Deep tunnelling of CD₃ in 3-chloro-1-butyne

The CD₃ group of 3-chloro-1-butyne (SMILES C#CC(C)Cl) turns about its C–C bond. In cm⁻¹, on 2π-periodic functions,

H = −2.71 d²/dφ² + V, V = 1481(1 − cos 3φ)/2 + 11(1 − cos 6φ)/2.

V was fitted to MP2/def2-TZVP energies along a relaxed scan, and F = 2.71 comes from the reduced moment of inertia; the rounded numbers define H.

The ground state, of energy E₀, has period 2π/3. The lowest level whose state gains a phase exp(2πi/3) over that angle lies higher by δ. Bound δ without subtracting two energies. All claims are about this model, not about experiment.

Bounds on E₀, δ and the integrals M and R are rounded outwards (lower ones down, upper ones up), but the tabulated q± and ψ± to the nearest. Ratios, percentages and bounds on δ come from the printed numbers.

Put θ = 3φ, let ψ be the ground state, and write M = ∫ψ² dθ and R = ∫ψ⁻² dθ over one period. Write the other state as fψ, with f(θ + 2π) = exp(2πi/3)f(θ). Then δ = min 24.39∫ψ²|f′|²/∫ψ²|f|². Over any period f changes by √3|f|, so by Cauchy–Schwarz 3|f|² ≤ R∫ψ²|f′|², and δ ≥ 73.17/(MR). Since 4·11 < 1481, V rises all the way from θ = 0 to π, and ψ falls. Now try f = 1 + (exp(2πi/3) − 1)t, with t(θ) = R⁻¹∫₀^θ ψ⁻². It has |f|² = 1 − 3t(1 − t), and ψ²t ≤ θ/R up to π, so ∫ψ²|f|² ≥ M − 3π²/R and δ ≤ 73.17/(MR − 3π²).

A rough E₀ is enough. With c = cos θ, exp(3.82c) has local energy 395.5914 − 647.3302c + 344.9086c² ≥ 91.8, which is Barta's lower bound. The state cos^14(θ/2) has ⟨c⟩ = 14/15 and energy 24.39·14²/108 + 1481/30 + 11·29/(15·16) ≈ 44.26 + 49.37 + 1.33. So 91.8 ≤ E₀ ≤ 95.

Start at the barrier top with ψ = 1, ψ′ = 0, and follow ψ″ = qψ, q = (V − E₀)/24.39, into the well. By Sturm's comparison a larger q makes ψ larger. On 4 steps of 45°, use q₊ = (max V − 91.8)/24.39 or q₋ = (min V − 95)/24.39, with values of ψ± at each step's end:

θ | V | q₋ | q₊ | ψ₋ | ψ₊
180° to 135° | 1481.0 to 1269.6 | 48.16 | 56.96 | 116 | 188
135° to 90° | 1269.6 to 751.5 | 26.92 | 48.29 | 8010 | 45900
90° to 45° | 751.5 to 222.4 | 5.223 | 27.05 | 78000 | 3190000
45° to 0° | 222.4 to 0.0 | −3.895 | 5.354 | held | 3.15×10⁷

The first entries are cosh(6.940π/4) and cosh(7.547π/4). ψ₋ is held constant from the step on which it would turn down, since the true ψ keeps rising. Integrating exactly, M ≤ 2∫ψ₊² ≤ 3.99×10¹⁴ and R ≤ 2∫ψ₋⁻² ≤ 0.289, which already proves δ ≥ 6.34×10⁻¹³ cm⁻¹. The table refines the steps, and its starred rows use 94.751 ≤ E₀ ≤ 94.753, from 15 plane waves and a Schur complement.

steps | M | R | δ | upper/lower | time
4 | [1.20×10¹⁰, 3.99×10¹⁴] | [0.265, 0.289] | [6.34×10⁻¹³, 2.31×10⁻⁸] | 36000 | 1 ms
20 | [1.53×10¹², 1.27×10¹³] | [0.2651, 0.2665] | [2.16×10⁻¹¹, 1.81×10⁻¹⁰] | 8.4 | 3 ms
100 | [3.51×10¹², 5.71×10¹²] | [0.26524, 0.26571] | [4.82×10⁻¹¹, 7.86×10⁻¹¹] | 1.63 | 8 ms
500 | [4.13×10¹², 4.86×10¹²] | [0.26529, 0.26564] | [5.66×10⁻¹¹, 6.68×10⁻¹¹] | 1.18 | 40 ms
2500 | [4.27×10¹², 4.71×10¹²] | [0.26530, 0.26562] | [5.84×10⁻¹¹, 6.46×10⁻¹¹] | 1.11 | 200 ms
2500* | [4.297×10¹², 4.369×10¹²] | [0.2655885, 0.2655946] | [6.30×10⁻¹¹, 6.42×10⁻¹¹] | 1.019 | 200 ms
20000* | [4.3283×10¹², 4.3374×10¹²] | [0.26559108, 0.26559200] | [6.351×10⁻¹¹, 6.366×10⁻¹¹] | 1.0024 | 1.5 s

At 2500 steps the rough E₀ accounts for 82% of ln(upper/lower). In the end E₀ is known to 0.002 cm⁻¹ and δ to 1.5×10⁻¹³, or 0.24% of itself; subtraction would need both levels to 15 digits (uncertified, it gives 6.3584×10⁻¹¹). Half a tunnelling period of the CD₃ group in 3-chloro-1-butyne is about 0.26 s. Mathieu's deep-well formula 146.34·√(2/π)·s^(3/4)·exp(−4√s), with s = 1481/24.39 ≈ 60.7216 and the term 11(1 − cos 6φ)/2 ignored, gives 7.38×10⁻¹¹, or 1.16 times the lower bound.

Gaps and ratios use the printed bounds unless stated. Intermediate decimals and uncertified values are each rounded from full precision. The final bounds are the row with 20000 steps, and the worked staircase is the first row.